Counting the bound states of the Lorentzian-screened Coulomb potential

In the continuum in three dimensions, H = −½∇² + V(r) in atomic units, with V(r) = −1/(r(1 + 0.0005r²)). For E = 0, −0.01 and −0.04, limit the number N(ℓ) of levels below E with angular momentum ℓ, and the total Σ(2ℓ + 1)N(ℓ).

Limits and their constants are rounded outwards to the digits shown (lower ones down, upper ones up), before being turned into whole counts. The tables' limits and the percentages come from the printed numbers.

In t = ln r, N(ℓ) counts the levels of −d²/dt² − q below −λ², where λ = ℓ + ½ and q = r²(E − V)/0.5. At E = 0, q = 2r/(1 + 0.0005r²), which peaks at r ≈ 45. As q ≤ 44.73 ≤ 7.5², only ℓ ≤ 6 can count (Hardy). Each nodal interval needs its own share of ∫q₊^p dt, where q₊ = max(q, 0) (Bargmann for p = 1, otherwise Glaser–Martin–Grosse–Thirring):
∫q₊ dt = 20π√5 ≈ 140.50, times 1/2, gives N ≤ 70.25/λ
∫q₊² dt = 4000, times 3/16, gives N ≤ 750.0/λ³
∫q₊⁴ dt = 16000000/3 ≈ 5333300, times 945/8192, gives N ≤ 615300/λ⁷
∫√q₊ dt ≈ 35.070, times 2/π, gives N ≤ 22.33, as V is monotonic (Calogero–Cohn)
Solvable wells in t, with y ∝ r^b, give both limits. Pöschl and Teller's c + Ay/(1 + y)² has ⌈(√(A + b²/4) − 2√(λ² − c))/b − ½⌉ levels. A negative count means none. Interval arithmetic proves:
(a) Aimed at ℓ = 0, y = (r/45)^(5/4) allows q ≥ −0.01 + 164y/(1 + y)², so N ≥ ⌈9.757 − 8√(λ² + 0.01)/5⌉.
(b) Aimed at ℓ = 4, y = (r/45)^(3/2) allows q ≤ 5.86 + 156y/(1 + y)², so N ≤ ⌈7.842 − 4√(λ² − 5.86)/3⌉ for λ² > 5.86.
(c) Aimed at ℓ = 0, y = (r/45)^(5/4) allows q ≤ 0.23 + 216y/(1 + y)², so N ≤ ⌈11.269 − 8√(λ² − 0.23)/5⌉.
The table has the three integral limits that depend on λ, which are to be rounded down, and the lettered ones, which are to be rounded up. Then come the range that all the limits prove, Calogero and Cohn's included, and the true N from a validated node count.
ℓ | p=1 | p=2 | p=4 | (a) | (b) | (c) | proved | N
0 | 140.5 | 6000 | 78800000 | 8.94 | none | 11.05 | 9–12 | 10
1 | 46.9 | 223 | 36100 | 7.35 | none | 8.995 | 8–9 | 8
2 | 28.1 | 48.0 | 1010 | 5.75 | 7.01 | 7.35 | 6–8 | 7
3 | 20.1 | 17.5 | 95.7 | 4.15 | 4.48 | 5.73 | 5 | 5
4 | 15.7 | 8.24 | 16.5 | 2.55 | 2.79 | 4.12 | 3 | 3
5 | 12.8 | 4.51 | 4.05 | 0.95 | 1.26 | 2.51 | 1–2 | 2
6 | 10.9 | 2.74 | 1.26 | −0.65 | −0.20 | 0.90 | 0 | 0
The total, 153, is bracketed by 9 + 24 + 30 + 35 + 27 + 11 = 136 and 12 + 27 + 40 + 35 + 27 + 22 = 163. For ℓ ≤ 6, Bargmann alone allows 955, and all the integrals 446. Numerically, as λ rises from ½, N drops at λ ≈ 0.856, 1.390, 1.941, 2.511, 3.101, 3.710, 4.339, 4.988, 5.658 and 6.347. These have Σλ ≈ 34.841 and Σλ³ ≈ 749.95, which are 50% and 99.99% of their Lieb–Thirring limits, 70.25 and 750.0.

At E = −0.01, q = 2r/(1 + 0.0005r²) − 0.02r², which peaks at r ≈ 23 and vanishes at 47.3. As q ≤ 25.8 ≤ 5.5², only ℓ ≤ 4 can count. The integrals are about 50.381, 864.86, 394700 and 15.649, so N ≤ 25.20/λ, 162.2/λ³, 45540/λ⁷ and 9.97.
Morse's c + A(2y − y²) has ⌈(√A − √(λ² − c))/|b| − ½⌉ levels.
(a) Aimed at ℓ = 0, y = r/23 allows q ≥ −0.09 + 24(2y − y²), so N ≥ ⌈4.398 − √(λ² + 0.09)⌉.
(b) Aimed at ℓ = 3, y = (r/20)^(5/2) allows q ≤ 7.78 + 80y/(1 + y)², so N ≤ ⌈3.113 − 4√(λ² − 7.78)/5⌉ for λ² > 7.78.
(c) Aimed at ℓ = 0, y = (r/23)^(3/4) allows q ≤ 26(2y − y²), so N ≤ ⌈6.299 − 4λ/3⌉.
ℓ | p=1 | p=2 | p=4 | (a) | (b) | (c) | proved | N
0 | 50.4 | 1300 | 5830000 | 3.81 | none | 5.64 | 4–6 | 4
1 | 16.8 | 48.1 | 2670 | 2.86 | none | 4.30 | 3–5 | 3
2 | 10.1 | 10.4 | 74.7 | 1.88 | none | 2.97 | 2–3 | 3
3 | 7.20 | 3.79 | 7.08 | 0.88 | 1.43 | 1.64 | 1–2 | 2
4 | 5.60 | 1.78 | 1.22 | −0.12 | 0.29 | 0.30 | 0–1 | 1
The total, 51, is bracketed by 4 + 9 + 10 + 7 = 30 and 6 + 15 + 15 + 14 + 9 = 59.

At E = −0.04, q = 2r/(1 + 0.0005r²) − 0.08r², which peaks at r ≈ 11 and vanishes at 20.6. As q ≤ 11.09 ≤ 3.5², only ℓ ≤ 2 can count. The integrals are about 21.634, 159.08, 13357 and 10.270, so N ≤ 10.82/λ, 29.83/λ³, 1541/λ⁷ and 6.54.
(a) Aimed at ℓ = 0, y = r/9.8 allows q ≥ −0.02 + 10(2y − y²), so N ≥ ⌈2.662 − √(λ² + 0.02)⌉.
(b) Aimed at ℓ = 2, y = r/11 allows q ≤ 1.64 + 9.5(2y − y²), so N ≤ ⌈2.583 − √(λ² − 1.64)⌉ for λ² > 1.64.
(c) Aimed at ℓ = 0, y = r/13 allows q ≤ 13(2y − y²), so N ≤ ⌈3.106 − λ⌉.
ℓ | p=1 | p=2 | p=4 | (a) | (b) | (c) | proved | N
0 | 21.7 | 239 | 198000 | 2.14 | none | 2.61 | 3 | 3
1 | 7.22 | 8.84 | 90.2 | 1.15 | 1.81 | 1.61 | 2 | 2
2 | 4.33 | 1.91 | 2.53 | 0.15 | 0.44 | 0.61 | 1 | 1
The total is exactly 3 + 6 + 5 = 14.